The Hartree–Fock weight in succinic anhydride, from energy moments

Succinic anhydride, C₄H₄O₃, has the SMILES O=C1CCC(=O)O1, whose order numbers its heavy atoms. The conformer taken has these (x, y, z) in Å and their images under (x, y) → (−x, −y): O1 (0, 2.24, −1.30), C2 (−0.03, 1.15, −0.81), C3 (−0.11, 0.76, 0.66), O7 (0, 0, −1.59), H on C3 (0.62, 1.33, 1.23), H on C3 (−1.11, 1.04, 1.02). Ĥ is the Coulomb Hamiltonian of 8 electrons (44 more are frozen) in 8 orbitals: 13a² 11b² 14a² 12b² of Hartree–Fock (RHF) in cc-pVDZ, and the span of their 4 most occupied MP2 natural virtuals. Its rounded integrals define a finite-basis problem, not the continuum one. Energies are in mEh, with totals counted from E(RHF) = −378.445 Eh. The Fock levels are 13a −521 (26% on H), 11b −485 (33% on O7), 14a −483, 12b −455, 15a 343, 13b 380, 16a 769 and 14b 874. Percentages are uncertified weights of orbitals on atoms (all H together) and, below, of vectors in excitations i → a of the RHF determinant (only the largest are listed).

ψ is the lowest of 900 ¹A states (in C₂), with energy E₀. Bound w = |⟨Φ|ψ⟩|², for the RHF determinant Φ, from its Lanczos coefficients a_k (diagonal) and b_k, which encode its energy moments, and a sharp floor under the second level. Bounds are rounded outwards. Widths are taken from the printed bounds; other table entries, intermediate steps and diagnostics use unrounded values.

As exceptions, (V/D)², the share of the variance and the share of the slack come from the printed numbers.

The second ¹A level (49% 14a → 15a), rounded down, is β = 360. A verified Cholesky factorization of Ĥ − β plus a rank-one term proves that only ψ lies below it (this step needs the whole matrix, and is not timed below). So w is Φ's whole weight below 360. These are the heaviest excitations in ψ, each with the norm V and mean energy D of its part of ĤΦ, and the first-order weight (V/D)² (all uncertified):
excitation | coupling V | energy D | (V/D)² | weight in ψ
13a 11b → 15a 13b | 108 | 1508 | 0.0051 | 0.0070
11b² → 13b² | 83 | 1222 | 0.0046 | 0.0037
11b 12b → 15a 16a | 102 | 1646 | 0.0038 | 0.0030
11b² → 15a² | 74 | 1184 | 0.0039 | 0.0030
11b 12b → 13b 14b | 106 | 1797 | 0.0035 | 0.0026

Their V² make up 41% of the variance, b₁² = 334.73². With a₁ = 0, Cantelli's inequality gives w ≥ 360²/(360² + 334.73²) ≈ 0.536. Next, a₂ = 1827.78, so the Ritz values are 913.89 ∓ √(913.89² + 334.73²) = −59.37 and 1887.15. As E₀ is below the first, averaging (Ĥ − 1887.15)² in Φ gives w ≤ (334.73² + 1887.15²)/1946.52² ≈ 0.970 (Gauss). For the other side, the pivots of the Lanczos matrix minus β start from d₁ = −360, with d₂ = 1827.78 − 360 + 334.73²/360 = 1779.0. Closing the chain with a* = β + b₂²/d₂ = 360 + 511.18²/1779.0 = 506.9 makes β an eigenvalue, with the levels −76.9, 360 and 2051.6 (Gauss–Radau) and the lowest eigenvector (1, −0.2297, 0.2012). No spectrum with these moments has less weight below β (Chebyshev–Markov–Stieltjes), so w ≥ 1/(1 + 0.2297² + 0.2012²) ≈ 0.914.

Repeating this for 7 steps (6 ms to find a_k and b_k), the lowest levels also enclose E₀ (Lehmann, Ritz). The last column uses the uncertified w = 0.96329:
k | a_k | b_k | d_k | a* | E₀ ≥ | E₀ ≤ | w ≥ | w ≤ | width/(1 − w)
1 | 0 | 335 | −360 | 49 | −311.3 | 0 | 0.536 | 1 | 13
2 | 1828 | 511 | 1779 | 507 | −76.9 | −59.3 | 0.914 | 0.970 | 1.5
3 | 2753 | 1160 | 2246 | 959 | −65.2 | −62.3 | 0.954 | 0.966 | 0.33
4 | 2606 | 1171 | 1647 | 1193 | −63.72 | −63.02 | 0.9604 | 0.9639 | 0.095
5 | 3862 | 1214 | 2669 | 912 | −63.27 | −63.15 | 0.96278 | 0.96343 | 0.018
6 | 3416 | 1627 | 2504 | 1417 | −63.204 | −63.175 | 0.96316 | 0.96335 | 0.0052
7 | 3568 | 1755 | 2151 | 1791 | −63.1908 | −63.1815 | 0.963247 | 0.963316 | 0.0019

At k = 3, 77% of the slack is in the lower bound, whose spectrum puts 0.015 at 360. The true second level has 4.8×10⁻⁶, and the heaviest excited levels have 0.0045 at 1046 (29% 12b → 14b), 0.0077 at 1882 (19% 12b² → 16a²) and 0.0033 at 2008 (32% 14a² → 14b²), uncertified. Lowering β to 148 or 21 would leave w ≥ 0.930 or 0.798. Knowing E₀ = −63.19 would give Eckart's w ≥ 360/423.19 ≈ 0.850, and Gordon's w ≤ 1/(1 + (63.19/334.73)²) ≈ 0.966, and then [0.9570, 0.9639] at k = 2, [0.9620, 0.9634] at k = 3 and [0.96303, 0.96332] at k = 4.